A sum of squares for an Ising model with transverse fields on some sites on a triangle

Each site has a spin ½ with Pauli matrices X, Y, Z, and a string is a product of these. Enclose the lowest eigenvalue E₀ of
  (a) H = 2Z₁Z₂ + 2Z₁Z₃ + 2Z₂Z₃ − 2X₁ − 3X₂
  (b) H = −Z₁Z₂ − Z₁Z₃ − Z₂Z₃ − 2X₂ − 2X₃
  (c) H = 3Z₁Z₂ + 3Z₁Z₃ + 3Z₂Z₃ − 4X₁ − 3X₃
  (d) H = −Z₁Z₂ − 4Z₁Z₃ − Z₂Z₃ − 2X₁ − 4X₃

Bounds are rounded outwards (lower ones down, upper ones up). Unless stated otherwise, percentages come from the rounded numbers as printed.

(a) Giving each term its own lowest eigenvalue, E₀ ≥ −11. The aim is to write the energy as a constant plus squares A†A, whose means cannot be negative. In A†A, two strings with real coefficients leave a cross term only if they commute, and a relative factor i reverses that. Take
  A₁ = 2 − 2X₁ + iY₁Z₃
    A₁†A₁ = 9 − 8X₁ + 4Z₁Z₃
  A₂ = 2 + 4Z₁Z₂ + 2Z₁Z₃ − 3iZ₁Y₂
    A₂†A₂ = 33 + 16Z₁Z₂ + 8Z₁Z₃ + 16Z₂Z₃ − 24X₂
Let W = 2A₁†A₁ + A₂†A₂, and compare it with the energy term by term:
operator | coefficient in W | in 8H
Z₁Z₂ | 16 | 16
Z₁Z₃ | 2·4 + 8 = 16 | 16
Z₂Z₃ | 16 | 16
X₁ | 2·(−8) = −16 | −16
X₂ | −24 | −24
1 | 2·9 + 33 = 51 | 0
So 8H = W − 51. As ⟨W⟩ ≥ 0, E₀ ≥ −51/8 = −6.375.

For an upper bound, take the state (unnormalized, with Z = 1 on ↑):
  |↑↑↑⟩ + 2|↑↓↑⟩ + 3|↓↑↑⟩ + 3|↓↓↑⟩ on sites 1, 2 and 3, with ⟨X₁⟩ = 18/23, ⟨X₂⟩ = 22/23, ⟨Z₁Z₂⟩ = ⟨Z₂Z₃⟩ = −3/23, ⟨Z₁Z₃⟩ = −13/23
This gives ⟨H⟩ = 2·(−3/23) + 2·(−13/23) + 2·(−3/23) − 2·(18/23) − 3·(22/23) = −140/23 ≤ −6.0869.

Hence −6.375 ≤ E₀ ≤ −6.0869, a gap of 4.7% of the trial energy's depth below the spectrum's mean (at 0). Numerically (uncertified) E₀ ≈ −6.1124, so the lower bound has 91% of the slack. Of the unrounded lower bound's slack in the ground state, in shares rounded to add up, the squares in turn hold 36%, 64%.

(b) Term by term, E₀ ≥ −7. H is unchanged by the site permutation (2 3). Average the ground state over the group that this generates, and write ≃ between operators that then have equal means. Then H ≃ −2Z₁Z₂ − Z₂Z₃ − 4X₂. Take
  A₁ = 3 − 3Z₁Z₃ − Z₂Z₃ − X₂ + 3iZ₁Y₃
    A₁†A₁ = 29 − 18Z₁Z₃ − 6Z₂Z₃ − 6X₂ + 6Z₁Z₂ + 6Z₁X₂Z₃ − 18X₃ − 6Z₁Z₂X₃ ≃ 29 − 12Z₁Z₂ − 6Z₂Z₃ − 24X₂
Let W = A₁†A₁:
operator | in W | in 6H
Z₁Z₂ | −12 | −12
Z₂Z₃ | −6 | −6
X₂ | −24 | −24
1 | 29 | 0
So 6H ≃ W − 29. Thus E₀ ≥ −29/6 ≥ −4.8334.

For an upper bound, take the state:
  7|↑↑↑⟩ + 3|↑↑↓⟩ + 3|↑↓↑⟩ + 2|↑↓↓⟩ on sites 1, 2 and 3, with ⟨X₂⟩ = ⟨X₃⟩ = 54/71, ⟨Z₁Z₂⟩ = ⟨Z₁Z₃⟩ = 45/71, ⟨Z₂Z₃⟩ = 35/71
This gives ⟨H⟩ = −45/71 − 45/71 − 35/71 − 2·(54/71) − 2·(54/71) = −341/71 ≤ −4.8028.

Hence −4.8334 ≤ E₀ ≤ −4.8028, a gap of 0.64% of the trial energy's depth below the spectrum's mean (at 0). Numerically E₀ ≈ −4.8064, so the lower bound has 88% of the slack.

(c) Term by term, E₀ ≥ −16. Take
  A₁ = 2 − 4Z₁Z₂ − 6Z₁Z₃ − 10Z₂Z₃ − 5X₁ − 4X₃ + 4iY₁Z₂ + 8iY₁Z₃ − 2iZ₁Y₃ + 6iZ₂Y₃
    A₁†A₁ = 317 + 120Z₁Z₂ + 120Z₁Z₃ + 120Z₂Z₃ − 148X₁ − 112X₃ − 12X₁Z₂Z₃ + 8X₁X₃ + 4Y₁Y₃
Let W = A₁†A₁:
operator | in W | in 40H
Z₁Z₂ | 120 | 120
Z₁Z₃ | 120 | 120
Z₂Z₃ | 120 | 120
X₁ | −148 | −160
X₃ | −112 | −120
X₁Z₂Z₃ | −12 | 0
X₁X₃ | 8 | 0
Y₁Y₃ | 4 | 0
1 | 317 | 0
So 40H = W − 317 − 12X₁ − 8X₃ + 12X₁Z₂Z₃ − 8X₁X₃ − 4Y₁Y₃. As ⟨W⟩ ≥ 0 and no string's mean exceeds 1 in size, E₀ ≥ (−317 − 12 − 8 − 12 − 8 − 4)/40 = −9.025.

For an upper bound, take the state:
  2|↑↑↑⟩ + 6|↑↑↓⟩ + 5|↓↑↑⟩ + 7|↓↑↓⟩ on sites 1, 2 and 3, with ⟨X₁⟩ = 52/57, ⟨X₃⟩ = 47/57, ⟨Z₁Z₂⟩ = −17/57, ⟨Z₁Z₃⟩ = −4/57, ⟨Z₂Z₃⟩ = −28/57
This gives ⟨H⟩ = 3·(−17/57) + 3·(−4/57) + 3·(−28/57) − 4·(52/57) − 3·(47/57) = −496/57 ≤ −8.7017.

Hence −9.025 ≤ E₀ ≤ −8.7017, a gap of 3.7% of the trial energy's depth below the spectrum's mean (at 0). Numerically E₀ ≈ −8.7073, so the lower bound has 98% of the slack.

(d) Term by term, E₀ ≥ −12. Take
  A₁ = 4Z₁Z₂ − 2Z₂Z₃ − 3X₁ − 4iY₁Z₂
    A₁†A₁ = 45 − 16Z₁Z₃ − 32X₁ + 12X₁Z₂Z₃ − 24Z₁Z₂
  A₂ = 2 + 6Z₁Z₂ − 12Z₂Z₃ + X₁ − iY₁Z₃ + 8iZ₂Y₃
    A₂†A₂ = 250 + 24Z₁Z₂ − 48Z₂Z₃ + 4X₁ − 142Z₁Z₃ − 36X₁Z₂Z₃ − 192X₃
Let W = 3A₁†A₁ + A₂†A₂:
operator | in W | in 48H
Z₁Z₂ | 3·(−24) + 24 = −48 | −48
Z₁Z₃ | 3·(−16) − 142 = −190 | −192
Z₂Z₃ | −48 | −48
X₁ | 3·(−32) + 4 = −92 | −96
X₃ | −192 | −192
X₁Z₂Z₃ | 3·12 − 36 = 0 | 0
1 | 3·45 + 250 = 385 | 0
So 48H = W − 385 − 2Z₁Z₃ − 4X₁. Thus E₀ ≥ (−385 − 2 − 4)/48 = −391/48 ≥ −8.1459.

For an upper bound, take the state:
  7|↑↑↑⟩ + 3|↑↑↓⟩ + 2|↓↑↑⟩ + 2|↓↑↓⟩ on sites 1, 2 and 3, with ⟨X₁⟩ = ⟨Z₁Z₃⟩ = ⟨Z₂Z₃⟩ = 20/33, ⟨X₃⟩ = ⟨Z₁Z₂⟩ = 25/33
This gives ⟨H⟩ = −25/33 − 4·(20/33) − 20/33 − 2·(20/33) − 4·(25/33) = −265/33 ≤ −8.0303.

Hence −8.1459 ≤ E₀ ≤ −8.0303, a gap of 1.4% of the trial energy's depth below the spectrum's mean (at 0). Numerically E₀ ≈ −8.0587, so the lower bound has 75% of the slack. The squares hold 25%, 19%, and the leftover terms 56%.